Gap between bands −2 and −1 in the continuum model of graphene twisted by 1.1°, with a 20 meV bias

Write wave vectors in the basis of two unit moiré reciprocal vectors, the second 60° anticlockwise of the first, so that G has integer entries and K = (1/3, 1/3). In one valley and in meV, layer 1 has 330 σ·p + 10 with p = k + G + K, and layer 2 has 330 σ·p − 10 with p = k + G − K. Tunnelling from 2 to 1 is T = Σ (90 + 120 σ·n) exp(iq·r), over q = (−1/3, −1/3), (2/3, −1/3), (−1/3, 2/3), where n is q's direction turned anticlockwise by 90°. Number the bands in order as …, −1, 1, …, continuing from the bare cones. Bound Δ = min E₋₁(k) − max E₋₂(k).

Bounds, including those on ‖W‖ and |k| below, are rounded outwards (lower ones down, upper ones up). Percentages and bounds on Δ come from the printed numbers.

T is 90 times one sum of three phases on its diagonal, and 120 times two others off it, and the three sums' squared sizes add up to 9. So W, which is all of H but the kinetic term, has ‖W‖ ≤ 3√(90² + 120²) + 10 ≤ 460.

H has no lowest level, so a truncated matrix A gives no bound by itself. In the window |E| < 110, and for |k| ≤ 0.578, an omitted wave keeps a margin d = 330(|G ± K| − 0.578) − 460 − 110. If every d is positive, the omitted block of H − E has an inverse between ±1/d, even while W is being switched on. So by the Schur complement, with N states kept, bands −2 and −1 lie between levels N/2 − 1 and N/2 of A − R and the same levels of A + R, where R = Σ W|p⟩⟨p|W/d over the omitted states. A bound counts only if it falls inside the window. Where a coarse search puts the edges:

states | least d | E₋₂ at (0, 1/12), in A | certified | E₋₁ at Γ, in A | certified
24 | 330(√(7/3) − 0.578) − 570 ≈ −257 | −26.22 | no bound | −11.89 | no bound
48 | 330(√(13/3) − 0.578) − 570 ≈ −74 | −24.99 | no bound | −11.80 | no bound
108 | 330(√(25/3) − 0.578) − 570 ≈ 192 | −24.97 | [−25.05, −24.89] | −11.48 | [−11.61, −11.36]
168 | 330(√(37/3) − 0.578) − 570 ≈ 398 | −24.974 | [−24.975, −24.972] | −11.481 | [−11.483, −11.479]

In A, E₋₂ is too low with 24 or 48 states, and E₋₁ is too low with 24 or 48 states. Threefold rotations leave 1/3 of the zone, a polygon with corners Γ = (0, 0), M′ = (1/2, −1/2), M = (0, 1/2), K′ = (2/3, −1/3) and K = (1/3, 1/3).

k | bare cones | E₋₂ | E₋₁
Γ | −191, −191 | [−25.2, −25.1] | [−11.5, −11.4]
M′ | −95, −95 | [−92.1, −91.9] | [−2.3, −2.2]
K | −191, 0 | [−85.0, −84.9] | [0.5, 0.7]
K′ | −191, 0 | [−89.7, −89.5] | [−0.7, −0.6]

A is affine in k. On a triangle, the top Ritz value of A + R in the centre's states up to band −2 is convex, and so greatest at a corner. Six triangles give E₋₂ ≤ 4.4:

corners | top Ritz value there
Γ, M, (1/6, 1/6) | 4.4, −86.3, −59.9
Γ, (1/4, −1/4), (1/3, −1/6) | −3.0, −50.5, −61.2
Γ, K′, K | −2.9, −66.0, −61.3
(1/6, 1/6), M, K | −61.4, −86.5, −78.4
(1/4, −1/4), M′, (1/3, −1/6) | −55.4, −89.3, −57.0
(1/3, −1/6), M′, K′ | −61.4, −87.2, −83.3

For E₋₁, add to A − R a large multiple of the projector on the centre's states up to band −2. By its rank, the least eigenvalue is still at most the level that bounds E₋₁. That is concave, and so least at a corner. Six triangles give E₋₁ ≥ −25.8:

corners | least eigenvalue there
Γ, M, (1/6, 1/6) | −22.6, −13.8, −4.4
Γ, (1/3, −1/6), K | −24.0, −12.9, −21.7
Γ, M′, (1/3, −1/6) | −22.2, −13.5, −5.9
(1/6, 1/6), M, K | −6.0, −10.2, −5.1
(1/3, −1/6), M′, K′ | −7.1, −10.3, −6.5
(1/3, −1/6), K′, K | −7.9, −16.5, −25.8

Conversely, E₋₂ ≥ −23.212 at about (0.044, −0.042), found by the bisection below, and E₋₁ ≤ −11.479 at Γ, so Δ ≤ 11.733. The slack is the distance to that, as a share of its size. Now bisect the worst cell repeatedly, each half keeping its parent's bound if that is better.

triangles | max E₋₂ ≤ | min E₋₁ ≥ | Δ ≥ | slack | time
6 + 6 | 4.4 | −25.8 | −30.2 | 357% | 0.7 s
24 + 24 | −22.6 | −14.4 | 8.2 | 30% | 3.1 s
100 + 100 | −23.198 | −11.483 | 11.715 | 0.15% | 14 s

So 11.715 ≤ Δ ≤ 11.733 meV. Discarding the cells whose bounds rule them out puts the maximum within 0.045 of (0.044, −0.042) and the minimum within 0.0046 of Γ, up to symmetry.